Bounds on the magnetization curve of the spin-1/2 Heisenberg antiferromagnet on a modulated simple cubic lattice, J = (1/4, 1, 1/2, 1)

Spins 1/2 sit on an infinite simple cubic lattice with a periodic pattern of couplings. Its 3D cell has eight sites (A1 to A8), and A3(0,1,0) is A3 shifted by (0,1,0) cells. Each cell's 24 bonds form four symmetry classes:
class 1, J₁ = 1/4: A1–A4, A1–A6, A2–A3(0,1,0), A2–A7(0,0,1), A3–A8(0,0,1), A4–A5, A5–A6, A7–A8(0,1,0) (making squares)
class 2, J₂ = 1: A1–A4(0,1,0), A1–A6(0,0,1), A2–A3, A2–A7, A3–A8, A4–A5(0,0,1), A5–A6(0,−1,0), A7–A8 (making squares)
class 3, J₃ = 1/2: A1–A2, A3–A4, A5–A8, A6–A7 (making dimers)
class 4, J₄ = 1: A1–A8(1,0,1), A2–A5(−1,1,0), A3–A6(−1,0,0), A4–A7(1,−1,1) (making dimers)
H = Σ J Sᵢ·Sⱼ − h Σ Sᶻᵢ counts each bond once, with ħ = 1. Bound the ground-state energy per site e at every h ≥ 0, and the field h* at which all spins become polarized.

Decimal bounds and ranges are rounded outwards (lower ends down, upper ends up). Gaps come from the rounded bounds.

Let c₁, c₂, c₃, c₄ be the mean of ⟨S·S⟩ over each class, and m that of ⟨Sᶻ⟩. Then e = (1/4)c₁ + c₂ + (1/4)c₃ + (1/2)c₄ − hm. A piece with total spin T has Tᶻ ≤ T, so any rising line under its levels, plotted against T, is an operator inequality in Tᶻ. Averaged over the piece's symmetry copies, it holds for these means in any state. S₁, S₂, … are a piece's spins as listed, and a sum of spins shares its letter with its quantum number.

The bond A1–A4 has levels −3/4, 1/4 at T = 0, 1, so c₁ ≥ max[−3/4, 2m − 3/4].
The bond A1–A4(0,1,0) likewise gives c₂ ≥ max[−3/4, 2m − 3/4].
The bond A1–A2 likewise gives c₃ ≥ max[−3/4, 2m − 3/4].
The bond A1–A8(1,0,1) likewise gives c₄ ≥ max[−3/4, 2m − 3/4].
(a) On the four-arm star {A1, A2, A4(0,1,0), A6(0,0,1), A8(1,0,1)}, K = S₂+S₃+S₄+S₅ and T = S₁+K give S₁·K = (1/2)T(T+1) − (1/2)K(K+1) − 3/8. Its lowest level for each T is −1, −3/2, 1 at T = 1/2, 3/2, 5/2, and Tᶻ averages to 5m. So
  2c₂ + c₃ + c₄ ≥ max[−3/2, (25/2)m − 21/4].
(b) On the five-arm star {A1, A4, A6, A4(0,1,0), A6(0,0,1), A8(1,0,1)}, K = S₂+…+S₆ and T = S₁+K give S₁·K = (1/2)T(T+1) − (1/2)K(K+1) − 3/8. Its lowest level for each T is −3/4, −5/4, −7/4, 5/4 at T = 0, 1, 2, 3, and Tᶻ averages to 6m. So
  2c₁ + 2c₂ + c₄ ≥ max[−7/4, 18m − 31/4].
(c) On the square {A1, A3(1,0,1), A6(0,0,1), A8(1,0,1)} (opposite corners first), K = S₁+S₂, L = S₃+S₄ and T = K+L give K·L = (1/2)T(T+1) − (1/2)L(L+1) − (1/2)K(K+1). Its lowest level for each T is −2, −1, 1 at T = 0, 1, 2, and Tᶻ averages to 4m. So
  2c₂ + 2c₄ ≥ max[−2, 4m − 2, 8m − 3].
(d) The square {A1, A5(0,1,1), A4(0,1,0), A6(0,0,1)} (opposite corners first) has the levels of (c), and Tᶻ averages to 4m. So
  4c₂ ≥ max[−2, 4m − 2, 8m − 3].

Minimizing e under these, with c₁ ≤ 1/4, c₂ ≤ 1/4, c₃ ≤ 1/4, c₄ ≤ 1/4 and |m| ≤ 1/2, gives a broken line:
h | optimal c₁, c₂, c₃, c₄ | optimal m | e ≥
0 to 3/8 | −1/8, −1/2, 0, −1/2 | 0 | −25/32
3/8 to 13/8 | −7/20, −7/20, −9/20, −7/20 | 3/20 | −29/40 − (3/20)h
13/8 to 5/2 | −11/28, −9/28, −11/28, −9/28 | 5/28 | −19/28 − (5/28)h
5/2 to 4 | −1/4, −1/4, −1/4, −1/4 | 1/4 | −1/2 − (1/4)h
above 4 | 1/4, 1/4, 1/4, 1/4 | 1/2 | 1/2 − (1/2)h
As e is concave in h, and its slope is at least −1/2, only the corners need proof, each by a positive combination of the inequalities:
  h = 0: e = (1/4)(2c₂ + c₃ + c₄) + (1/8)(2c₁ + 2c₂ + c₄) + (1/8)(c₂ + c₄) + (1/8)c₂ ≥ −3/8 − 7/32 − 1/8 − 1/16 = −25/32
  h = 3/8: e = (1/4)(2c₂ + c₃ + c₄) + (1/8)(2c₁ + 2c₂ + c₄) + (1/8)(c₂ + c₄ − 2m) + (1/8)(c₂ − m) ≥ −3/8 − 7/32 − 1/8 − 1/16 = −25/32
  h = 13/8: e = (1/4)(c₃ − 2m) + (1/8)(2c₁ + 2c₂ + c₄) + (3/8)(c₂ + c₄ − 2m) + (3/8)(c₂ − m) ≥ −3/16 − 7/32 − 3/8 − 3/16 = −31/32
  h = 5/2: e = (1/4)(c₁ − 2m) + (1/4)(c₃ − 2m) + (1/2)(c₂ + c₄ − 2m) + (1/2)(c₂ − m) ≥ −3/16 − 3/16 − 1/2 − 1/4 = −9/8
  h = 4: e = (1/4)(c₁ − 2m) + (c₂ − 2m) + (1/4)(c₃ − 2m) + (1/2)(c₄ − 2m) ≥ −3/16 − 3/4 − 3/16 − 3/8 = −3/2

Trial states give upper bounds. In the cone state the spins have azimuth 0° at A1, 180° at A2, 0° at A3, 180° at A4, 0° at A5, 180° at A6, 0° at A7, 180° at A8 in every cell, and one polar angle θ. So e ≤ −(1/2) sin²θ + (1/2) cos²θ − (1/2)h cos θ, which is least at cos θ = (1/4)h, up to 1.
State 1 has A1, A3, A5 and A7 down and the rest up: c₁ = −1/4, c₂ = −1/4, c₃ = −1/4, c₄ = −1/4 and m = 0, so e ≤ −1/2.
State 2 has all spins up: c₁ = 1/4, c₂ = 1/4, c₃ = 1/4, c₄ = 1/4 and m = 1/2, so e ≤ 1/2 − (1/2)h.

The pieces are added one at a time below. Gaps are relative to 0.500, the size of the trial energy at h = 0. The last column is what the inequalities allow once e is at most the trial energy, before that is rounded.
h | e ≥ from bonds | with (a) | with (b) | with (c) | with (d) | e ≤ | gap | m over its saturated value
0 | −1.500 | −1.000 | −0.813 | −0.813 | −0.782 | −0.500 (state 1) | 56% | ≤ 0.50
1 | −1.500 | −1.042 | −0.922 | −0.896 | −0.875 | −0.562 (cone) | 63% | ≤ 0.63
2 | −1.500 | −1.125 | −1.110 | −1.063 | −1.036 | −0.750 (cone) | 57% | ≤ 0.75
3 | −1.500 | −1.313 | −1.300 | −1.250 | −1.250 | −1.062 (cone) | 38% | 0.21 to 0.88

Above h = 4 the lower bound equals the polarized state's energy, so h* ≤ 4. The cone is lower than that state up to h = 4. So h* = 4 exactly.